A sum of squares for a Heisenberg magnet on a tree of nine sites

Site i has spin sᵢ and spin vector Sᵢ (ħ = 1). Enclose the lowest eigenvalue E₀ of
  (a) H = S₁·S₂ + 2S₂·S₃ + S₃·S₄ + 2S₄·S₅ + 3S₄·S₆ + 2S₆·S₇ + 3S₇·S₈ + 3S₇·S₉, with all spins 1/2
  (b) H = 3S₁·S₂ + 4S₂·S₃ + 2S₃·S₄ + 4S₄·S₅ + 3S₄·S₆ + 4S₆·S₇ + 3S₇·S₈ + 3S₇·S₉, with all spins 1/2

Bounds are rounded outwards (lower ones down, upper ones up). Percentages come from the rounded numbers as printed.

(a) The aim is to write the energy as a constant plus squares A†A, whose means cannot be negative. Write [i j] for 4Sᵢ·Sⱼ. For spins ½, [i j]² = 3 − 2[i j] and [i j][j k] + [j k][i j] = 2[i k]. H is unchanged by the site permutation (8 9). Average the ground state over the group that this generates, and write ≃ between operators that then have equal means. Let K = 4H ≃ [1 2] + 2[2 3] + [3 4] + 2[4 5] + 3[4 6] + 2[6 7] + 6[7 8], and take
  A₁ = 7 + [1 2] + 2[2 3]
    A₁² = 64 + 12[1 2] + 20[2 3] + 4[1 3]
  A₂ = 2[3 4] + 3[3 6]
    A₂² = 39 − 8[3 4] + 12[4 6] − 18[3 6]
  A₃ = 8 + [6 7] + 2[7 8] + 2[7 9]
    A₃² = 91 + 14[6 7] + 24[7 8] + 24[7 9] + 4[6 8] + 4[6 9] + 8[8 9] ≃ 91 + 14[6 7] + 48[7 8] + 8[6 8] + 8[8 9]
  A₄ = 11 + [3 4] + 2[4 5] + 3[4 6]
    A₄² = 163 + 20[3 4] + 36[4 5] + 48[4 6] + 4[3 5] + 6[3 6] + 12[5 6]
Let W = 6A₁² + A₂² + 9A₃² + 4A₄², and compare it with the energy term by term:
operator | coefficient in W | in 72K
[1 2] | 6·12 = 72 | 72
[2 3] | 6·20 = 120 | 144
[3 4] | −8 + 4·20 = 72 | 72
[4 5] | 4·36 = 144 | 144
[4 6] | 12 + 4·48 = 204 | 216
[6 7] | 9·14 = 126 | 144
[7 8] | 9·48 = 432 | 432
[1 3] | 6·4 = 24 | 0
[3 6] | −18 + 4·6 = 6 | 0
[6 8] | 9·8 = 72 | 0
[8 9] | 9·8 = 72 | 0
[3 5] | 4·4 = 16 | 0
[5 6] | 4·12 = 48 | 0
1 | 6·64 + 39 + 9·91 + 4·163 = 1894 | 0
So 72K ≃ W − 1894 + 24[2 3] + 12[4 6] + 18[6 7] − 24[1 3] − 6[3 6] − 72[6 8] − 72[8 9] − 16[3 5] − 48[5 6]. As ⟨W⟩ ≥ 0 and each bracket is −3 or 1, 4E₀ ≥ (−1894 − 72 − 36 − 54 − 24 − 6 − 72 − 72 − 16 − 48)/72 = −1147/36 ≥ −31.8612.

For an upper bound, take the state with
  S₁ + S₃ (spin 1) and S₂ coupled to spin 1/2 up, with scalar product −1 and ⟨S₁ᶻ⟩ = ⟨S₃ᶻ⟩ = 1/3, ⟨S₂ᶻ⟩ = −1/6
  S₅ + S₆ (spin 1) and S₄ coupled to spin 1/2 up, with scalar product −1 and ⟨S₄ᶻ⟩ = −1/6, ⟨S₅ᶻ⟩ = ⟨S₆ᶻ⟩ = 1/3
  S₈ + S₉ (spin 1) and S₇ coupled to spin 1/2 up, with scalar product −1 and ⟨S₇ᶻ⟩ = −1/6, ⟨S₈ᶻ⟩ = ⟨S₉ᶻ⟩ = 1/3
In a group of sites at its largest spin p, Sᵢ acts as sᵢ/p times the group's spin, and an inner bond gives sᵢsⱼ. The moments follow from a rule: if spins p and q are coupled to total spin S with Sᶻ = S, the first has the mean z component [S(S+1) + p(p+1) − q(q+1)]/(2S + 2). A bond between separate factors of the state gives ⟨Sᵢᶻ⟩⟨Sⱼᶻ⟩. This gives ⟨H⟩ = −1/2 + 2·(−1/2) + (1/3)·(−1/6) + 2·(−1/2) + 3·(−1/2) + 2·(1/3)·(−1/6) + 3·(−1/2) + 3·(−1/2) = −43/6 ≤ −7.1666.

Hence −7.9653 ≤ E₀ ≤ −7.1666, a gap of 11% of the trial energy's depth below the spectrum's mean (at 0). Numerically (uncertified) E₀ ≈ −7.4939, so the lower bound has 59% of the slack.

(b) Average as before. Let K = 4H ≃ 3[1 2] + 4[2 3] + 2[3 4] + 4[4 5] + 3[4 6] + 4[6 7] + 6[7 8], and take
  A₁ = 11 + 3[6 7] + 2[7 8] + 2[7 9]
    A₁² = 172 + 48[6 7] + 36[7 8] + 36[7 9] + 12[6 8] + 12[6 9] + 8[8 9] ≃ 172 + 48[6 7] + 72[7 8] + 24[6 8] + 8[8 9]
  A₂ = 11 + 2[1 2] + 3[2 3]
    A₂² = 160 + 36[1 2] + 48[2 3] + 12[1 3]
  A₃ = 11 + [3 4] + 3[4 5] + 2[4 6]
    A₃² = 163 + 20[3 4] + 48[4 5] + 36[4 6] + 6[3 5] + 4[3 6] + 12[5 6]
Let W = A₁² + A₂² + A₃²:
operator | in W | in 12K
[1 2] | 36 | 36
[2 3] | 48 | 48
[3 4] | 20 | 24
[4 5] | 48 | 48
[4 6] | 36 | 36
[6 7] | 48 | 48
[7 8] | 72 | 72
[6 8] | 24 | 0
[8 9] | 8 | 0
[1 3] | 12 | 0
[3 5] | 6 | 0
[3 6] | 4 | 0
[5 6] | 12 | 0
1 | 172 + 160 + 163 = 495 | 0
So 12K ≃ W − 495 + 4[3 4] − 24[6 8] − 8[8 9] − 12[1 3] − 6[3 5] − 4[3 6] − 12[5 6]. Thus 4E₀ ≥ (−495 − 12 − 24 − 8 − 12 − 6 − 4 − 12)/12 = −191/4 = −47.75.

For an upper bound, take the state with
  S₂ and S₁ + S₃ (spin 1) coupled to spin 1/2 up, with scalar product −1 and ⟨S₁ᶻ⟩ = ⟨S₃ᶻ⟩ = 1/3, ⟨S₂ᶻ⟩ = −1/6
  S₆ + S₈ + S₉ (spin 3/2) and S₇ coupled to spin 1 up, with scalar product −5/4 and ⟨S₆ᶻ⟩ = ⟨S₈ᶻ⟩ = ⟨S₉ᶻ⟩ = 5/12, ⟨S₇ᶻ⟩ = −1/4
  the singlet S₄·S₅ = −3/4
This gives ⟨H⟩ = 3·(−1/2) + 4·(−1/2) + 4·(−3/4) + 4·(−5/12) + 3·(−5/12) + 3·(−5/12) = −32/3 ≤ −10.6666.

Hence −11.9375 ≤ E₀ ≤ −10.6666, a gap of 12% of the trial energy's depth below the spectrum's mean (at 0). Numerically E₀ ≈ −11.3355, so the upper bound has 53% of the slack.